The two lowest S levels of four bosons on a centre of charge 10, by Lehmann's method

Four identical spinless bosons of unit mass and charge −1 move around a fixed charge Z = 10. In the continuum and in atomic units, H = Σᵢ(pᵢ²/2 − 10/rᵢ) + Σᵢ<ⱼ 1/rᵢⱼ. The sector S has L = 0 and even parity, with multiplets at E₁ ≤ E₂ ≤ …. Enclose E₁ and E₂.

Bounds and ranges are rounded outwards (lower ends down, upper ends up), with c and η rounded up. Gaps and the last table's ranges come from the printed numbers.

For a large nuclear charge Z, first-order perturbation theory gives:
order as Z → ∞ | configuration | energy | at Z = 10
1 | 1s⁴ | −(2)Z² + 3.7500Z | −162.50
2 | 1s³2s | −(13/8)Z² + 2.5705Z | −136.80
3 | 1s³3s | −(14/9)Z² + 2.1908Z | −133.65

Lehmann's method needs a proved count of the S levels below some ρ. Bazley's inequality 1/r₁₂ ≥ P(P r₁₂ P)⁻¹P gives solvable Hamiltonians below H, where P projects on pairs from a set of hydrogenic and compact Slater-type orbitals. All omitted orbitals of each l are lowered to the first of them (marked ≥) and feel no repulsion, so the lowest state that uses one is infinitely degenerate, and caps every bound.
orbitals | states | cap (core + omitted orbitals) | E₁ ≥ | E₂ ≥ | E₃ ≥
no repulsion | – | – | −200 | −162.5 | −155.556
1s–3s | 15 | S + ≥4s at −138.932 | −171.691 | −143.086 | −138.932
1s–3s + 2 compact | 46 | S + ≥4s at −136.464 | −167.336 | −140.444 | −136.464
1s–4s + 5 compact | 247 | S + ≥5s at −134.649 | −165.936 | −139.525 | −135.663
1s–4s + 14 compact | 2549 | S + ≥5s at −134.356 | −165.336 | −138.974 | −135.255
1s–6s + 25 compact | 20518 | S + ≥7s at −133.282 | −165.160 | −138.820 | −135.120

From above, 500 Gaussians exp(−Σ aᵢⱼ rᵢ·rⱼ), projected on S, give E₁ ≤ −164.773837 and E₂ ≤ −138.57118. E₁ and E₂ are at least 25 apart; E₂ and E₃ are at least 3.4 apart. So exactly two levels lie below ρ = −135.120.

If (H − x)(H − ρ)/(H + c) is negative on a j-dimensional trial space, with H + c > 0, at least j levels lie between x and ρ. For normalized Ritz vectors ψᵢ with values Uᵢ, the inverse is needed only on Rᵢ = (H − Uᵢ)ψᵢ, and only from above (Goerisch). Split H into kinetic and potential energy, T + V. In this sector H ≥ −165.16, so a dilation gives 0.7T + V ≥ −165.16/0.7. Hence H + c ≥ 0.3(T + 40) for c = 248 ≥ 0.3 × 40 + 165.16/0.7. Heat kernels then give a matrix η ≥ ⟨Rᵢ,(T + 40)⁻¹Rⱼ⟩. As (ρ + c)/0.3 ≤ 377, level i loses about 377ηᵢᵢ/(ρ − Uᵢ) while that is well below the spacings. Otherwise a higher vector's loss can drag down the levels beneath it. The proved bounds solve the whole 2×2 problem, in ball arithmetic.
15 Gaussians (2.6 s):
  U₁ = −164.666, ‖R₁‖² = 2610, η₁₁ = 0.0909, proved E₁ ≥ −165.81
  U₂ = −138.419, ‖R₂‖² = 2220, η₂₂ = 0.123, proved E₂ ≥ −150.9
50 Gaussians (10 s):
  U₁ = −164.7676, ‖R₁‖² = 841, loss ≈ 377 × 0.00637/29.6 = 0.081, proved E₁ ≥ −164.8485
  U₂ = −138.562, ‖R₂‖² = 695, loss ≈ 377 × 0.00799/3.44 = 0.88, proved E₂ ≥ −139.429
180 Gaussians (87 s):
  U₁ = −164.77373, ‖R₁‖² = 172, loss ≈ 377 × 1.23×10⁻⁴/29.7 = 0.0016, proved E₁ ≥ −164.77529
  U₂ = −138.5710, ‖R₂‖² = 148, loss ≈ 377 × 1.93×10⁻⁴/3.45 = 0.021, proved E₂ ≥ −138.5921
500 Gaussians (610 s):
  U₁ = −164.773837, ‖R₁‖² = 24.9, loss ≈ 377 × 7.99×10⁻⁶/29.7 = 1.0×10⁻⁴, proved E₁ ≥ −164.773939
  U₂ = −138.57118, ‖R₂‖² = 31.8, loss ≈ 377 × 1.36×10⁻⁵/3.45 = 0.0015, proved E₂ ≥ −138.57267

Lower bounds with 500 Gaussians, and gaps relative to binding energies of about 32.7 and 6.52:
method | E₁ | E₂
comparison Hamiltonian | −165.160 (1.2%) | −138.820 (3.8%)
Lehmann without the weight 1/(H + c) | −165.644 (2.7%) | −147.77 (141%)
one vector, ρ = the next comparison level | −164.773950 (0.00035%) | −138.57267 (0.023%)
one vector, ρ = the bound just proved for the level above | −164.773950 (0.00035%) | −138.57267 (0.023%)
both vectors together | −164.773939 (0.00031%) | −138.57267 (0.023%)
For E₁, moving ρ from −138.820 to −135.120 by including the higher vector narrows the gap by a factor of 1.1.

The S continuum starts at the lowest S level of three bosons, which a separate calculation puts in [−132.05327, −132.05324]. The best enclosures follow, with each binding energy also written as 24.5/ν². The last two columns are the trial states', and uncertified.
i | Eᵢ | Eᵢ − E₁ | binding | ν | ⟨Σrᵢ⟩ | repulsion
1 | [−164.773939, −164.773837] | 0 | [32.72056, 32.72070] | [0.8653100, 0.8653120] | 0.677 | 32.96
2 | [−138.57267, −138.57118] | [26.2011, 26.2028] | [6.5179, 6.5195] | [1.93854, 1.93879] | 1.29 | 22.16